Order of two Bloch levels at X in an orthorhombic lattice with space group Pbcm

A particle in the infinite continuum has H = −∇² + V, with

V = 0.1 C₁ + 0.2 C₂ + 0.2 C₃
C₁ = cos x
C₂ = sin x sin y
C₃ = cos x sin 2y sin z

The coordinates are the phases bᵢ·r of the cell's reciprocal basis, so ∇² = ∂x² + 0.75∂y² + 1.25∂z², with energies in units of ħ²b₁²/2m. Reciprocal vectors G = (h, j, l) have integer entries, and |G|² = h² + 0.75j² + 1.25l².

At Bloch vector k = (1/2, 0, 0), sector A is even under (x, y, z) → (−x, y + π, z), (−x, −y, −z) and (x, y, −z + π). Sector B is even under (x, −y + π, z + π), and odd under (−x, y + π, z) and (−x, −y, −z). Bound their lowest levels, E_A and E_B, and Δ = E_B − E_A.

Bounds are rounded outwards (lower ones down, upper ones up), and each term in a sum's upper bound is rounded up. Percentages, and bounds on Δ for this V, come from the printed numbers.

Term by term V ≥ −(0.1×1 + 0.2×1 + 0.2×1) = −0.5, and subdividing the cell proves V ≥ v = −0.335.

Sector A has symmetrized waves of kinetic energy 0.25, 1, 2.25, …, of which six are needed.

function | kinetic energy t | mean square
f₁ = cos(x/2) | 0.25 | 1/2
f₂ = sin(x/2) sin y | 1 | 1/4
f₃ = cos(3x/2) | 2.25 | 1/2
f₄ = sin(3x/2) sin y | 3 | 1/4
f₅ = cos(x/2) sin 2y sin z | 4.5 | 1/8
f₆ = cos(3x/2) sin 2y sin z | 6.5 | 1/8

C₁f₁ = (1/2) f₁ + (1/2) f₃
C₂f₁ = (1/2) f₂ + (1/2) f₄
C₃f₁ = (1/2) f₅ + (1/2) f₆
Vf₁ = 0.05 f₁ + 0.1 f₂ + 0.05 f₃ + 0.1 f₄ + 0.1 f₅ + 0.1 f₆

So f₁ has energy θ = 0.25 + 0.05 = 0.3, and squared couplings (after normalization) w₂ = 0.1²/2 = 0.005, w₃ = 0.05² = 0.0025, w₄ = 0.1²/2 = 0.005, w₅ = 0.1²/4 = 0.0025 and w₆ = 0.1²/4 = 0.0025. W = V − v is nonnegative with mean 0.385 in f₁, so Cauchy–Schwarz gives W ≥ |Wf₁⟩⟨Wf₁|/⟨f₁, Wf₁⟩ (Aronszajn). This rank-one term lifts the lowest level of −∇² + v from −0.085 to at least E, for any E between that and the next level, 0.665, at which Σ w/(t + v − E) ≤ 0.385²/(E + 0.085) − 0.385. At E = 0.282 the left side is 0.005/0.383 + 0.0025/1.633 + 0.005/2.383 + 0.0025/3.883 + 0.0025/5.883 ≤ 0.0131 + 0.0016 + 0.0021 + 0.0007 + 0.0005 = 0.0180 and the right is at least 0.0188, so E_A ≥ 0.282. V averages −0.05 in f₂, so f₁ + u f₂ has energy (0.3 + 0.1 u + 0.475 u²)/(1 + 0.5 u²), and u = −0.15 gives E_A ≤ 0.293.

Sector B starts at t = 0.25, 1, 2.25, …, of which six are needed.

function | t | mean square
g₁ = sin(x/2) | 0.25 | 1/2
g₂ = cos(x/2) sin y | 1 | 1/4
g₃ = sin(3x/2) | 2.25 | 1/2
g₄ = cos(3x/2) sin y | 3 | 1/4
g₅ = sin(x/2) sin 2y sin z | 4.5 | 1/8
g₆ = sin(3x/2) sin 2y sin z | 6.5 | 1/8

C₁g₁ = −(1/2) g₁ + (1/2) g₃
C₂g₁ = (1/2) g₂ − (1/2) g₄
C₃g₁ = −(1/2) g₅ + (1/2) g₆
Vg₁ = −0.05 g₁ + 0.1 g₂ + 0.05 g₃ − 0.1 g₄ − 0.1 g₅ + 0.1 g₆

Here θ = 0.25 − 0.05 = 0.2, and w₂ = 0.1²/2 = 0.005, w₃ = 0.05² = 0.0025, w₄ = 0.1²/2 = 0.005, w₅ = 0.1²/4 = 0.0025 and w₆ = 0.1²/4 = 0.0025. Now W has mean 0.285, and E = 0.185 lies between −0.085 and 0.665. The sum is 0.005/0.48 + 0.0025/1.73 + 0.005/2.48 + 0.0025/3.98 + 0.0025/5.98 ≤ 0.0105 + 0.0015 + 0.0021 + 0.0007 + 0.0005 = 0.0153, against 0.285²/0.27 − 0.285 ≥ 0.0158, so E_B ≥ 0.185. V averages 0.05 in g₂, so g₁ + u g₂ has energy (0.2 + 0.1 u + 0.525 u²)/(1 + 0.5 u²), and u = −0.12 gives E_B ≤ 0.195.

So far −0.108 ≤ Δ ≤ −0.087, which already puts B lower. Now let P project on a sector's n functions of least kinetic energy, listed above or not. Ritz's upper bound ignores the rest. Schur's lower bound keeps the couplings to them, but lowers V to −0.335 among them. Aronszajn's lowers W = V + 0.335 ≥ 0 to WP(PWP)⁻¹PW, and also bounds the second level, which Temple's inequality needs.

sector | n | Ritz (upper) | Schur | Aronszajn | Temple | (upper − best lower)/splitting | time
A | 1 | 0.300 | 0.282 | 0.282 | 0.255 | 18% | 5 ms
A | 4 | 0.2908 | 0.2878 | 0.2879 | 0.2768 | 3.0% | 5 ms
A | 10 | 0.28860 | 0.28817 | 0.28817 | 0.28487 | 0.44% | 5 ms
A | 22 | 0.2882003 | 0.2881977 | 0.2881977 | 0.2881618 | 0.0027% | 7 ms
A | 49 | 0.28819784 | 0.28819782 | 0.28819782 | 0.28819753 | 2.0×10⁻⁵% | 11 ms
B | 1 | 0.200 | 0.185 | 0.185 | 0.164 | 15% | 4 ms
B | 4 | 0.1933 | 0.1898 | 0.1899 | 0.1806 | 3.5% | 5 ms
B | 10 | 0.19062 | 0.19018 | 0.19018 | 0.18760 | 0.45% | 5 ms
B | 22 | 0.1902064 | 0.1902046 | 0.1902047 | 0.1901860 | 0.0017% | 7 ms

Hence −0.09799314 ≤ Δ ≤ −0.09799142, and B is lower. Among all the levels at this k (uncertified), E_A is band 2 and E_B is band 1.

First-order perturbation theory gives Δ = −0.1. Second order gives 0.3 − 0.005/0.75 − 0.0025/2 − 0.005/2.75 − 0.0025/4.25 − 0.0025/6.25 ≈ 0.289277 for A, which is provably too high, by about 1.1% of |Δ|. For B it gives 0.2 − 0.005/0.75 − 0.0025/2 − 0.005/2.75 − 0.0025/4.25 − 0.0025/6.25 ≈ 0.189277, which is provably too low, by about 0.95% of |Δ|.

With λV in place of V, second order predicts Δ ≈ −0.1 λ.

λ | predicted | certified Δ
−1 | 0.100 | [0.0979, 0.0980]
0.25 | −0.0250 | [−0.0250, −0.0249]
0.5 | −0.0500 | [−0.0498, −0.0497]
1 | −0.100 | [−0.0980, −0.0979]
2 | −0.200 | [−0.185, −0.184]
4 | −0.400 | [−0.292, −0.291]